A Robin wall in a linear-plus-quartic potential

(a) A particle on x > 0, with ψ′(0) = −(1/4)ψ(0), has H = −d²/dx² + V with V = 2x⁴ + x (ħ²/2m = 1). Enclose its lowest energy E₀.
(b) A particle on x > 0, with ψ′(0) = −(3/2)ψ(0), has H = −d²/dx² + V with V = 2x⁴ + x (ħ²/2m = 1). Enclose its lowest energy E₀.
(c) A particle on x > 0, with ψ′(0) = −3ψ(0), has H = −d²/dx² + V with V = 2x⁴ + x (ħ²/2m = 1). Enclose its lowest energy E₀.

Bounds are rounded outwards (lower ones down, upper ones up). Gaps and percentages come from the rounded numbers as printed.

(a) The energy is ∫(ψ′² + Vψ²) − (1/4)ψ(0)². Completing the square with any W gives ∫((ψ′ + Wψ)² + Uψ²), with U = V + W′ − W², plus a boundary term. The boundary term is (W(0) − 1/4)ψ(0)², so W(0) = 1/4 gives E₀ ≥ inf U.

For W = 1/4, U = 2x⁴ + x − 1/16, and
  U + 1/16 = 2x⁴ + x ≥ 0
so E₀ ≥ −1/16 > −0.07.

With W = 1/4 + ax, inf U is largest near a = 1.24. For W = 1/4 + 4x/3, U = 2x⁴ + x + 4/3 − (16x²/9 + 2x/3 + 1/16), and
  U − 17/16 = 2x⁴ − 16x²/9 + x/3 + 5/24 = (x − 5/8)²(2x² + 5x/2 + 8/15) + 47x²/1440 + 3x/128 ≥ 0
so E₀ ≥ 17/16 > 1.06.

With W = 1/4 + ax + bx², inf U is largest near a = 1.28 and b = 0.334. For W = 1/4 + 19x/15 + 2x²/5, U = 2x⁴ + x + 4x/5 + 19/15 − (4x⁴/25 + 76x³/75 + 406x²/225 + 19x/30 + 1/16), and
  U − 289/240 = 46x⁴/25 − 76x³/75 − 406x²/225 + 7x/6 = x(x − 3/4)²(46x/25 + 56/75) + x(x − 619/720)² + 3911x/518400 ≥ 0
so E₀ ≥ 289/240 > 1.20.

Upper bound. In this form of the energy a trial state needs no condition at 0. Take ψ = (1 + 5x/2)φ with φ = e^(−5x/2), so that ψ′/φ = −25x/4. Averaging over the normalized φ², ⟨xⁿ⁺¹⟩/⟨xⁿ⟩ = (n + 1)/5, so ⟨x⟩ = 1/5, ⟨x²⟩ = 2/25, ⟨x³⟩ = 6/125, ⟨x⁴⟩ = 24/625, ⟨x⁵⟩ = 24/625 and ⟨x⁶⟩ = 144/3125. Then
  norm = ⟨25x²/4 + 5x + 1⟩ = 1/2 + 1 + 1 = 5/2
  kinetic = ⟨625x²/16⟩ = 25/8
  potential = ⟨25x⁶/2 + 10x⁵ + 2x⁴ + 25x³/4 + 5x² + x⟩ = 72/125 + 48/125 + 48/625 + 3/10 + 2/5 + 1/5 = 2421/1250
Also ψ(0)²/∫φ² = 5, so E₀ ≤ (25/8 + 2421/1250 − 5/4)/(5/2) = 19059/12500 < 1.53.

So 1.20 ≤ E₀ ≤ 1.53, a gap of 23% of the height above the sum of min V and the bare contact level (1.42). Numerically (uncertified) E₀ ≈ 1.353. On the same scale the lower bounds −0.07, 1.06 and 1.20 miss it by 100%, 21% and 11%, and the upper by 12%.

(b) The energy is ∫(ψ′² + Vψ²) − (3/2)ψ(0)². The boundary term is (W(0) − 3/2)ψ(0)², so W(0) = 3/2 gives E₀ ≥ inf U.

For W = 3/2, U = 2x⁴ + x − 9/4, and
  U + 9/4 = 2x⁴ + x ≥ 0
so E₀ ≥ −9/4 = −2.25.

With W = 3/2 + ax, inf U is largest near a = 0.382. For W = 3/2 + x/3, U = 2x⁴ + x + 1/3 − (x²/9 + x + 9/4), and
  U + 1243/648 = 2x⁴ − x²/9 + 1/648 = 2(x² − 1/36)² ≥ 0
so E₀ ≥ −1243/648 > −1.919.

With W = 3/2 + ax + bx², inf U is largest near a = 0.417 and b = 0.378. For W = 3/2 + 17x/40 + 3x²/8, U = 2x⁴ + x + 3x/4 + 17/40 − (9x⁴/64 + 51x³/160 + 2089x²/1600 + 51x/40 + 9/4), and
  U + 369/200 = x(x − 11/20)²(119x/64 + 221/128) + (797/25600)(x − 4/5)² + 647x/256000 + 3/40000 ≥ 0
so E₀ ≥ −369/200 = −1.845.

Upper bound. Take ψ = (1 + 7x/4)φ with φ = e^(−3x), so that ψ′/φ = −21x/4 − 5/4. Averaging over the normalized φ², ⟨xⁿ⁺¹⟩/⟨xⁿ⟩ = (n + 1)/6, so ⟨x⟩ = 1/6, ⟨x²⟩ = 1/18, ⟨x³⟩ = 1/36, ⟨x⁴⟩ = 1/54, ⟨x⁵⟩ = 5/324 and ⟨x⁶⟩ = 5/324. Then
  norm = ⟨49x²/16 + 7x/2 + 1⟩ = 49/288 + 7/12 + 1 = 505/288
  kinetic = ⟨441x²/16 + 105x/8 + 25/16⟩ = 49/32 + 35/16 + 25/16 = 169/32
  potential = ⟨49x⁶/8 + 7x⁵ + 2x⁴ + 49x³/16 + 7x²/2 + x⟩ = 245/2592 + 35/324 + 1/27 + 49/576 + 7/36 + 1/6 = 395/576
Also ψ(0)²/∫φ² = 6, so E₀ ≤ (169/32 + 395/576 − 9)/(505/288) = −1747/1010 < −1.729.

Take ψ = (1 + 7x/3 + 4x²)φ with φ = e^(−4x), so that ψ′/φ = −16x² − 4x/3 − 5/3. Averaging over the normalized φ², ⟨xⁿ⁺¹⟩/⟨xⁿ⟩ = (n + 1)/8, so ⟨x⟩ = 1/8, ⟨x²⟩ = 1/32, ⟨x³⟩ = 3/256, ⟨x⁴⟩ = 3/512, ⟨x⁵⟩ = 15/4096, ⟨x⁶⟩ = 45/16384, ⟨x⁷⟩ = 315/131072 and ⟨x⁸⟩ = 315/131072. Then
  norm = ⟨16x⁴ + 56x³/3 + 121x²/9 + 14x/3 + 1⟩ = 3/32 + 7/32 + 121/288 + 7/12 + 1 = 667/288
  kinetic = ⟨256x⁴ + 128x³/3 + 496x²/9 + 40x/9 + 25/9⟩ = 3/2 + 1/2 + 31/18 + 5/9 + 25/9 = 127/18
  potential = ⟨32x⁸ + 112x⁷/3 + 242x⁶/9 + 76x⁵/3 + 62x⁴/3 + 121x³/9 + 14x²/3 + x⟩ = 315/4096 + 735/8192 + 605/8192 + 95/1024 + 31/256 + 121/768 + 7/48 + 1/8 = 10847/12288
Also ψ(0)²/∫φ² = 8, so E₀ ≤ (127/18 + 10847/12288 − 12)/(667/288) < −1.753.

So −1.845 ≤ E₀ ≤ −1.753, a gap of 19% of the height above the sum of min V and the bare contact level (0.485). Numerically (uncertified) E₀ ≈ −1.7651. On the same scale the lower bounds −2.250, −1.919 and −1.845 miss it by 100%, 32% and 16%, and the upper bounds −1.729 and −1.753 by 7.4% and 2.5%.

(c) The energy is ∫(ψ′² + Vψ²) − 3ψ(0)². The boundary term is (W(0) − 3)ψ(0)², so W(0) = 3 gives E₀ ≥ inf U.

For W = 3, U = 2x⁴ + x − 9, and
  U + 9 = 2x⁴ + x ≥ 0
so E₀ ≥ −9.

With W = 3 + ax, inf U is largest near a = 0.171. For W = 3 + 7x/40, U = 2x⁴ + x + 7/40 − (49x²/1600 + 21x/20 + 9), and
  U + 53/6 = 2x⁴ − 49x²/1600 − x/20 + 1/120 = (x − 1/5)²(2x² + 4x/5 + 5/24) + x²/960 + x/750 ≥ 0
so E₀ ≥ −53/6 > −8.8334.

With W = 3 + ax + bx², inf U is largest near a = 0.177 and b = 0.0968. For W = 3 + 7x/40 + x²/10, U = 2x⁴ + x + x/5 + 7/40 − (x⁴/100 + 7x³/200 + 1009x²/1600 + 21x/20 + 9), and
  U + 353/40 = x(x − 1/3)²(199x/100 + 31/24) + 3x²/320 + 7x/1080 ≥ 0
so E₀ ≥ −353/40 = −8.825.

Upper bound. Take ψ = (1 + 3x/4)φ with φ = e^(−15x/4), so that ψ′/φ = −45x/16 − 3. Averaging over the normalized φ², ⟨xⁿ⁺¹⟩/⟨xⁿ⟩ = 2(n + 1)/15, so ⟨x⟩ = 2/15, ⟨x²⟩ = 8/225, ⟨x³⟩ = 16/1125, ⟨x⁴⟩ = 128/16875, ⟨x⁵⟩ = 256/50625 and ⟨x⁶⟩ = 1024/253125. Then
  norm = ⟨9x²/16 + 3x/2 + 1⟩ = 1/50 + 1/5 + 1 = 61/50
  kinetic = ⟨2025x²/256 + 135x/8 + 9⟩ = 9/32 + 9/4 + 9 = 369/32
  potential = ⟨9x⁶/8 + 3x⁵ + 2x⁴ + 9x³/16 + 3x²/2 + x⟩ = 128/28125 + 256/16875 + 256/16875 + 1/125 + 4/75 + 2/15 = 19369/84375
Also ψ(0)²/∫φ² = 15/2, so E₀ ≤ (369/32 + 19369/84375 − 45/2)/(61/50) < −8.8026.

So −8.8250 ≤ E₀ ≤ −8.8026, a gap of 11% of the height above the sum of min V and the bare contact level (0.195). Numerically (uncertified) E₀ ≈ −8.80519. On the same scale the lower bounds −9.0000, −8.8334 and −8.8250 miss it by 100%, 14% and 10%, and the upper by 1.3%.